A two-dimensional donor in a lens-shaped cavity and an electric field

Hard parabolas keep an electron to r + z < 3 and r − z < 4, with H = −½∇² − 1/r + 0.2z, in effective atomic units. Enclose E, the lowest level that is even in y, in the continuum (y, z) plane.

Bounds are rounded outwards (lower ones down, upper ones up), as are the least and greatest ratios before they are added. Gaps come from the printed numbers.

The cavity runs from z = −2 to 1.5, so the free atom gives E ≥ −2 − 0.4.

With ξ = r + z, η = r − z and ψ = f(ξ)g(η), r(H − ε)ψ/ψ = α(ξ) + β(η) − 1, where
  αf = −ξf″ − ½f′ + (0.05ξ² − ½εξ)f,
  βg = −ηg″ − ½g′ + (−0.05η² − ½εη)g.
For positive f and g that vanish at the wall, min α + min β ≥ 1 proves E ≥ ε, and max α + max β ≤ 1 proves E ≤ ε, since (H − ε)ψ/ψ then has one sign (Barta). Put ξ = 3t in f and η = 4t in g, with derivatives in t from now on. When a quotient's numerator and denominator are expanded in t^j(1 − t)^(n − j), it is a weighted mean of the ratios of their coefficients.

At ε = −2.5:
  6αf = −2t f″ − f′ + (22.5t + 2.7t²)f, and a finite α needs f″(1) = −½f′(1),
  f = (1 − t)(19 − 42t + 48t² − 31t³ + 12t⁴ − 2t⁵) = 19 − 61t + 90t² − 79t³ + 43t⁴ − 14t⁵ + 2t⁶,
  α = (61 − 51.5t − 187.7t² + 468.6t³ − 435.9t⁴ + 186.3t⁵ − 12.6t⁶ − 5.4t⁷)/[6(19 − 42t + 48t² − 31t³ + 12t⁴ − 2t⁵)],
  with ratios 61/114 ≈ 0.535, 375.5/546 ≈ 0.688, 784.3/1170 ≈ 0.670, 892.6/1464 ≈ 0.610, 666.5/1158 ≈ 0.576, 321.7/582 ≈ 0.553, 106.2/174 ≈ 0.610, 22.8/24 ≈ 0.950.
  βg = −0.25t g″ − 0.125g′ + (5t − 0.8t²)g, and a finite β needs g″(1) = −½g′(1),
  g = (1 − t)(32 − 93t + 132t² − 104t³ + 45t⁴ − 8t⁵) = 32 − 125t + 225t² − 236t³ + 149t⁴ − 53t⁵ + 8t⁶,
  β = (15.625 + 6.875t − 201.225t² + 502.275t³ − 559.6t⁴ + 308.2t⁵ − 76t⁶ + 6.4t⁷)/(32 − 93t + 132t² − 104t³ + 45t⁴ − 8t⁵),
  with ratios 15.625/32 ≈ 0.488, 116.25/131 ≈ 0.887, 168.15/246 ≈ 0.684, 146.15/281 ≈ 0.520, (973/8)/209 ≈ 0.582, 62.05/100 ≈ 0.621, 15.2/29 ≈ 0.524, 2.55/4 ≈ 0.638.
Since 0.53 + 0.48 > 1, E ≥ −2.5.

At ε = −1.5:
  12αf = −4t f″ − 2f′ + (27t + 5.4t²)f,
  f = (1 − t)(13 − 22t + 21t² − 11t³ + 3t⁴) = 13 − 35t + 43t² − 32t³ + 14t⁴ − 3t⁵,
  α = (70 − 95t − 9.8t² + 178.2t³ − 183.6t⁴ + 21.6t⁵ + 16.2t⁶)/[12(13 − 22t + 21t² − 11t³ + 3t⁴)],
  with ratios 70/156 ≈ 0.4487, 325/672 ≈ 0.4836, 565.2/1272 ≈ 0.4443, 589/1356 ≈ 0.4344, 392.2/852 ≈ 0.4603, 94.8/300 ≈ 0.3160, −2.4/48 ≈ −0.0500.
  βg = −0.25t g″ − 0.125g′ + (3t − 0.8t²)g,
  g = (1 − t)(17 − 40t + 54t² − 43t³ + 20t⁴ − 4t⁵) = 17 − 57t + 94t² − 97t³ + 63t⁴ − 24t⁵ + 4t⁶,
  β = (7.125 − (99/8)t − 15.1t² + 92t³ − 139.2t⁴ + 94.4t⁵ − 28t⁶ + 3.2t⁷)/(17 − 40t + 54t² − 43t³ + 20t⁴ − 4t⁵),
  with ratios 7.125/17 ≈ 0.4191, 37.5/79 ≈ 0.4747, 60.275/171 ≈ 0.3525, 80.25/222 ≈ 0.3615, 79.675/183 ≈ 0.4354, 41.8/95 ≈ 0.4400, 11.325/29 ≈ 0.3905, 2.05/4 ≈ 0.5125.
Since 0.484 + 0.513 < 1, E ≤ −1.5.

Polynomials fitted to flatten α and β do better, and are checked exactly. Numerical solutions guide the fits and each ε. The ranges are taken at ε ≈ E, and gaps are relative to the free level's binding 2. Degrees 2, 3 and 4 gave no enclosure.
degree | range of α | range of β | lower | upper | relative gap | seconds
6 | 0.0080 | 0.036 | −2.08 | −1.87 | 0.11 | 0.2
8 | 8.7e-5 | 0.0012 | −1.9795 | −1.9740 | 0.0028 | 0.2
11 | 2.6e-9 | 2.7e-6 | −1.976770 | −1.976757 | 6.5e-6 | 0.2
15 | 4.1e-13 | 2.4e-10 | −1.9767634107 | −1.9767634096 | 5.5e-10 | 0.3
α and β approach the separation constants 0.5113 and 0.4887 (uncertified).

Varying the coefficient of z:
coefficient of z | lower | upper
−0.2 | −1.9678 | −1.9677
0 | −1.9703 | −1.9702
0.2 | −1.9768 | −1.9767
0.4 | −1.9876 | −1.9875
E is concave in that coefficient, so at 0.2 the chords give −0.055 ≤ ⟨z⟩ ≤ −0.032.